A donor in a square quantum well in a strong magnetic field

A unit charge sits at the origin, and the electron is kept to 0 < z < 4 by hard walls, with no image forces. In effective atomic units the nonrelativistic electron has H = ½(p + A)² − 25 − 1/r, with A = 25(−y, x, 0), so B = 50, and the lowest Landau level is at 0. In the 3D continuum, enclose E, the lowest level with L_z = −3.

Bounds, including those on constants and percentages, are rounded outwards (lower ones down, upper ones up), as are the least and greatest depths. Gaps and percentages come from the printed numbers.

Since 1/r ≤ 1/z, one-dimensional hydrogen gives E ≥ −1/2. Binding is measured from the empty well's lowest level, (1/32)π² ≈ 0.3084251.

The Landau level n costs 50n. Let Vₙ(z) be the attraction's element between levels 0 and n. A unit charge at the origin has V₀ = 5·[(15 − 18ζ² + 12ζ⁴ − 8ζ⁶)g + 30ζ − 16ζ³ + 8ζ⁵]/48, with ζ = 5·|z| and g = √π exp(ζ²) erfc ζ. That peaks at (5/16)√(25π) ≤ 2.77, where (Vₙ/V₀)² = 1/16, 9/640 and 5/1024 for n = 1, 2, 3, and falls as 1/|z| − 0.08/|z|³. On n ≥ 1, a computed matrix norm gives 1/r ≤ 0.43n√B, so the attraction and E use at most 0.43/√50 + 0.30843/50 ≤ 0.067 of those levels' cost. Completing the square on them puts E between the lowest levels of the 1D wells V₀ and
  W = V₀ + Y/0.933,  Y = Σ Vₙχₙ over all n ≥ 1.
Freezing z gives χₙ = Vₙ/(50n), and Schur's test allows the smoothed χₙ = (50n + ½p_z²)⁻¹Vₙ, taken on the whole line. The table's Y is summed from unrounded Vₙ.
z | axial attraction | V₀ | V₁ | V₂ | frozen Y | smoothed Y
0 | ∞ | 2.77 | 0.692 | 0.33 | 0.011 | 0.0095
0.1 | 10.0 | 2.64 | 0.605 | 0.26 | 0.0082 | 0.0074
0.2 | 5.00 | 2.37 | 0.442 | 0.16 | 0.0042 | 0.0042
0.4 | 2.50 | 1.81 | 0.206 | 0.048 | 8.7e-4 | 9.8e-4
0.8 | 1.25 | 1.12 | 0.0530 | 0.0055 | 5.6e-5 | 6.4e-5
2 | 0.500 | 0.490 | 0.00465 | 1.0e-4 | 4.3e-7 | 4.5e-7

The nodes of u″ = −q²u, q² = 2(depth + ε), count the levels below ε. Take ε = −0.409 with the frozen W's greatest depth in each step, and ε = −0.292 with V₀'s least. Start from u(0) = 0, and carry q and u′/u unrounded.
z | greatest | q | final u′/u | least | q | final u′/u
0 to 0.3 | 2.79 | 2.18 | 2.84 | 2.07 | 1.89 | 2.97
0.3 to 0.44 | 2.08 | 1.83 | 1.68 | 1.71 | 1.68 | 1.80
0.44 to 0.55 | 1.72 | 1.62 | 1.17 | 1.48 | 1.54 | 1.28
0.55 to 0.67 | 1.49 | 1.47 | 0.795 | 1.28 | 1.41 | 0.902
0.67 to 0.79 | 1.29 | 1.33 | 0.531 | 1.13 | 1.29 | 0.631
0.79 to 0.92 | 1.14 | 1.21 | 0.317 | 0.997 | 1.19 | 0.412
0.92 to 1.04 | 1.01 | 1.10 | 0.166 | 0.896 | 1.10 | 0.253
1.04 to 1.2 | 0.9 | 0.991 | 0.00722 | 0.79 | 0.998 | 0.0890
1.2 to 1.3 | 0.794 | 0.877 | −0.0699 | 0.734 | 0.940 | 3.14e-4
1.3 to 1.5 | 0.737 | 0.810 | −0.205 | 0.642 | 0.837 | −0.141
1.5 to 1.7 | 0.645 | 0.687 | −0.313 | 0.572 | 0.748 | −0.261
1.7 to 2 | 0.575 | 0.576 | −0.457 | 0.49 | 0.629 | −0.414
2 to 2.3 | 0.492 | 0.407 | −0.588 | 0.427 | 0.520 | −0.567
2.3 to 2.7 | 0.43 | 0.205 | −0.792 | 0.366 | 0.385 | −0.813
2.7 to 4 | 0.368 | 0.286i | −43.6 | 0.248 | 0.297i | 102 (after a node)
With 0 and 1 nodes, −0.409 ≤ E ≤ −0.292.

With fine steps, and χ₁ to χ_N smoothed and used in the trial f(z)(|0⟩ + Σχₙ|n⟩):
N | lower | upper | gap/binding | seconds
0 | −0.34714 | −0.34697 | 0.026% | 0.1
1 | −0.347137 | −0.347050 | 0.013% | 0.1
3 | −0.347137 | −0.347053 | 0.013% | 0.1
10 | −0.347138 | −0.347053 | 0.013% | 0.09
Relative gaps use the electron's binding energy at the best upper bound, 0.6554781. The adiabatic approximation, which keeps V₀ alone, has its level between −0.347028 and −0.346976. So the fine steps account for a gap of at most 0.0080%, and that approximation misses between 0.0038% and 0.025% of the binding. The binding energy is overstated 1.23 times by 1/r ≤ 1/z.

The adiabatic state has ⟨V₀⟩ ≈ 0.757, ⟨z⟩ ≈ 1.6 and √⟨z²⟩ ≈ 1.71 (uncertified), and rms distance from the axis √(8/50) ≈ 0.400.

Varying B:
B | lower | upper
50 | −0.347138 | −0.347053
150 | −0.404795 | −0.404722
350 | −0.435214 | −0.435139
750 | −0.453757 | −0.453678
1500 | −0.464970 | −0.464888